Classical spins with Kitaev and off-diagonal terms on the honeycomb lattice, with J₁, K₁, Γ₁ and J₃

The infinite honeycomb lattice consists of the integer points (x, y) with x − y not divisible by 3, with metric R² = x² + xy + y². Each site has a classical unit vector S in three dimensions, and each pair of class 1 has the energy J₁ S·S′ + K₁ S_γS′_γ − Γ₁ n_αn_β(S_αS′_β + S_βS′_α) and each pair of class 3 has the energy J₃ S·S′. For the separation (x, y) from S to S′, n is the shortest integer vector along (x + y, −x, −y), γ is the axis on which n vanishes, and α, β are the axes on which n is not zero.

class | R² | example | pairs per site
1 | 1 | (1,0) to (0,1) | 3/2
3 | 4 | (−1,0) to (1,0) | 3/2

Bound the ground-state energy per site, E₀, for (J₁, K₁, Γ₁, J₃) = (1, 1, −1, −2), (5, −2, −1, −1), (−5, −5, 4, −1) and (−3, −3, −6, 2).

Decimal bounds are rounded outwards (lower ones down, upper ones up). Gaps come from the printed bounds.

The Luttinger–Tisza method relaxes |S| = 1 on every site to ⟨|S|²⟩ = 1 on average. The energy is then a quadratic form in Fourier modes, so E₀ ≥ min λ(k), where λ is the lowest eigenvalue of Λ = ½ Σ M e^(ik·r), summed over the separations r from one sublattice to another, with M the matrix of a bond S·MS′. Here k·r = ux + vy, and the sublattices are those of (0,1) and (1,0). The nonzero upper entries are
Λ(1x,2x) = (1/2)J₁(e^(i(u−v)) + e^(iv) + e^(−iu)) + (1/2)K₁ e^(i(u−v)) + (1/2)J₃(e^(2iu) + e^(−2iv) + e^(i(−2u+2v)))
Λ(1x,2y) = Λ(1y,2x) = (1/2)Γ₁ e^(−iu)
Λ(1x,2z) = Λ(1z,2x) = (1/2)Γ₁ e^(iv)
Λ(1y,2y) = (1/2)J₁(e^(i(u−v)) + e^(iv) + e^(−iu)) + (1/2)K₁ e^(iv) + (1/2)J₃(e^(2iu) + e^(−2iv) + e^(i(−2u+2v)))
Λ(1y,2z) = Λ(1z,2y) = (1/2)Γ₁ e^(i(u−v))
Λ(1z,2z) = (1/2)J₁(e^(i(u−v)) + e^(iv) + e^(−iu)) + (1/2)K₁ e^(−iu) + (1/2)J₃(e^(2iu) + e^(−2iv) + e^(i(−2u+2v)))

Symmetric points of the zone, with some exact eigenvalues, are:
k₁ = (0°, 0°): (−3J₁ − K₁ − 2Γ₁ − 3J₃)/2, (Γ₁ − 3J₁ − K₁ − 3J₃)/2 (×2), (3J₁ + K₁ − Γ₁ + 3J₃)/2 (×2), (3J₁ + K₁ + 2Γ₁ + 3J₃)/2
k₂ = (120°, 0°): (−K₁ − 2Γ₁)/2, (K₁ − Γ₁)/2 (×2), (Γ₁ − K₁)/2 (×2), (K₁ + 2Γ₁)/2
k₃ = (120°, 60°): (J₁ + K₁ + Γ₁ − 3J₃)/2, (3J₃ − J₁ − K₁ − Γ₁)/2, and four more

For (1, 1, −1, −2), the largest singular value of M is 2 in class 1 and 2 in class 3, so term by term E₀ ≥ −(3/2)·2 − (3/2)·2 = −6.
In floating point, λ = −2, −1, −4.7808 at the symmetric points. The least found is −4.7808, at k₃. A grid of N steps along each reciprocal period misses at most B(2π/N)²/8, where B sums bounds on Λ's second derivatives in those phases. With B = 20/3, the grids N = 8, 64, 8192 (refined only where needed, in interval arithmetic) each have the least λ = −4.78078, and so prove E₀ ≥ −5.30, −4.7889, −4.7808, in 0.3 s.
Collinear spins with periods (1,1), (3,−3), pointing along [41,−73,−73] at (1,0), (0,1); [−41,73,73] at (2,0), (0,2), have energies per site, coupling by coupling, of (−1/2, −0.36377, −0.91701, −3) and E ≤ −4.7807. So −4.7808 ≤ E₀ ≤ −4.7807. Relative to the size of the upper bound, the gaps were 26% (terms) and 0.0021% (Luttinger–Tisza, all from the grid and rounding).

For (5, −2, −1, −1), the largest singular value of M is 6 in class 1 and 1 in class 3, so term by term E₀ ≥ −(3/2)·6 − (3/2)·1 = −21/2.
Here λ = −11/2, −2, −5.2808 at the symmetric points. The least found is −5.5191, at k = (36.3°, 18.2°). With B = 19/3, the grids N = 8, 64, 8192 have the least λ = −5.5174, −5.5190, −5.51907, and so prove E₀ ≥ −6.01, −5.5267, −5.5191, in 0.4 s. The eigenvector there is elliptical, with axis ratio 0.020 on the first sublattice.
Noncoplanar spins, optimized in the 16-site cell with periods (1,1), (12,−12) (directions not listed), have energies (−7.42505, 0.97923, −0.50176, 1.44671) and E ≤ −5.5008. So −5.5191 ≤ E₀ ≤ −5.5008. The gaps were 91% (terms) and 0.33% (Luttinger–Tisza).

For (−5, −5, 4, −1), the largest singular value of M is 10 in class 1 and 1 in class 3, so term by term E₀ ≥ −(3/2)·10 − (3/2)·1 = −33/2.
Here λ = −27/2, −9/2, −13/2 at the symmetric points. The least found is −27/2, at k₁. With B = 82/9, the grids N = 8, 64, 8192 each have the least λ = −27/2, and so prove E₀ ≥ −14.21, −13.511, −13.5001.
Parallel spins along (−1,0,1) have energies (−15/2, −5/2, −2, −3/2) and E = −27/2. So −13.5001 ≤ E₀ ≤ −27/2. The gaps were 22% (terms) and 0.00074% (Luttinger–Tisza, all from the grid and rounding).

For (−3, −3, −6, 2), the largest singular value of M is 9 in class 1 and 2 in class 3, so term by term E₀ ≥ −(3/2)·9 − (3/2)·2 = −33/2.
Here λ = −9, −15/2, −9 at the symmetric points. The least found is −9.0067, at k = (9.4°, −9.4°). With B = 11, the grids N = 8, 64, 8192 have the least λ = −9, −9.0067, −9.00665, and so prove E₀ ≥ −9.85, −9.020, −9.0067, in 2 s.
Noncoplanar spins, optimized in the 32-site cell with periods (1,1), (24,−24) (directions not listed), have energies (−1.56542, −1.49898, −3.06569, −2.86997) and E ≤ −9.0000. So −9.0067 ≤ E₀ ≤ −9.0000. The gaps were 83% (terms) and 0.074% (Luttinger–Tisza).